An exciton in one subband of a thick well in a magnetic field

The attraction v is the mean of 1/√(r² + z²) over a Gaussian separation z with standard deviation w = 0.5. In excitonic units the relative motion in the continuum plane has H = −½∇² + V, with V = −v + 0.125r² for equal masses and zero pseudomomentum in a field B = 1. Enclose E, the lowest level with angular momentum m = 2.

Bounds are rounded outwards (lower ones down, upper ones up), and coefficients so as to lower each tangent and raise the parabola. Gaps and percentages come from the printed numbers.

On radial functions, with measure r dr, H = −½(d²/dr² + (1/r)d/dr) + 2/r² + V. Near 0, v ≈ 1.596 ln(1.060/r), and far out v ≈ 1/r − 0.125/r³. Since V ≥ −1/r, the Coulomb level with no nodes, n = 5/2, gives E ≥ −1²/(2·2.5²) = −2/25. V is convex in 1/r, so it lies above its tangent at r = 2, 1.475 − 2.923/r. Hence E ≥ 1.475 − 2.923²/(2·2.5²) ≥ 0.791. V is concave in r², so it lies below the parabola −0.6295 + 0.1636r² that touches at r = 2.3. Its frequency is ω = √0.3272, so E ≤ −0.6295 + 3ω ≤ 1.0866.

The positive function ψ = r² (r + 29)^(435) exp(−15.24r) has
  Hψ/ψ = V − 116.1288 + 0.6/r + 6666.9/(r + 29) − 94395/(r + 29)².
Interval arithmetic shows that this exceeds 1.01 everywhere, so by Barta's theorem E does too.
Some values, each from the unrounded v:
r | r·v | V | tangent | parabola | Hψ/ψ
0.07 | 0.305 | −4.36 | −40.3 | −0.629 | 5.72
0.2 | 0.554 | −2.77 | −13.1 | −0.623 | 1.71
0.5 | 0.790 | −1.55 | −4.37 | −0.589 | 1.05
1 | 0.913 | −0.788 | −1.45 | −0.466 | 1.03
2 | 0.972 | 0.0139 | 0.0135 | 0.0249 | 1.02
3 | 0.987 | 0.796 | 0.501 | 0.843 | 1.03
5 | 0.995 | 2.93 | 0.890 | 3.46 | 1.35
10 | 0.999 | 12.4 | 1.18 | 15.7 | 5.22

Temple's E ≥ ⟨H⟩ − variance/(ρ − ⟨H⟩) needs a floor ρ under all but one level of m = 2. The tangent at r = 2.5, with n = 7/2, gives 2.33 − 4.854²/(2·3.5²) ≥ 1.368. Counting nodes in a staircase below V gives ρ = 2.04. The trial φ = r² (1 + 1.7r)exp(−1.7r) has Hφ = r² (8.67 − 2.4565r)exp(−1.7r) + Vφ, so ⟨H⟩ ≈ 0.8670 − 0.5015 + 0.7007 = 1.0662, the first term being kinetic, with variance 0.0942. Subtracting 0.0942/0.974 gives E ≥ 0.969.

Lehmann's and Ritz's bounds from r² (1 + αr)exp(−αr), with a geometric sequence of α chosen afresh in each row. The moments (uncertified) are Ritz's, and the variance is that of the mixture with the highest Temple bound. Gaps are relative to the last ⟨v⟩.
functions | first α | ratio | ⟨r⟩ | ⟨v⟩ | variance | lower | upper | gap/⟨v⟩ | seconds, given the α
1 | 1.7 | – | 2.22 | 0.502 | 0.094 | 0.969 | 1.067 | 0.20 | 0.009
2 | 2 | 1.2 | 2.20 | 0.494 | 0.030 | 1.008 | 1.037 | 0.059 | 0.01
3 | 2.3 | 1.2 | 2.16 | 0.497 | 0.017 | 1.018 | 1.030 | 0.024 | 0.008
5 | 2 | 1.2 | 2.16 | 0.495 | 0.011 | 1.0230 | 1.0273 | 0.0087 | 0.01
8 | 2 | 1.2 | 2.17 | 0.494 | 1.7e-4 | 1.02608 | 1.02624 | 3.2e-4 | 0.01
12 | 0.9 | 1.2 | 2.17 | 0.494 | 2.4e-5 | 1.026190 | 1.026209 | 3.8e-5 | 0.02
17 | 0.5 | 1.2 | 2.17 | 0.494 | 8.9e-7 | 1.02620623 | 1.02620708 | 1.7e-6 | 0.03

So 1.02620623 ≤ E ≤ 1.02620708. Half of the variance comes from r < 2.6 with one function, and from r < 5.2 with 17. Relative to ⟨v⟩, the earlier lower bounds fall short of the best upper one by 224% (Coulomb), 48% (tangent) and 3.3% (Barta).

Some low levels:
m, level | tangent | parabola | lower | upper
0, 1 | −1.059 | −0.287 | −0.67452 | −0.67440
1, 1 | 0.139 | 0.486 | 0.36405 | 0.36406
0, 2 | 0.139 | 1.0866 | 0.79801 | 0.79823
2, 1 | 0.791 | 1.0866 | 1.02620 | 1.02621
1, 2 | 0.791 | 1.645 | 1.47651 | 1.47668
0, 3 | 0.791 | 2.185 | 1.92140 | 1.92225
So 2p lies at least 0.433 below 2s.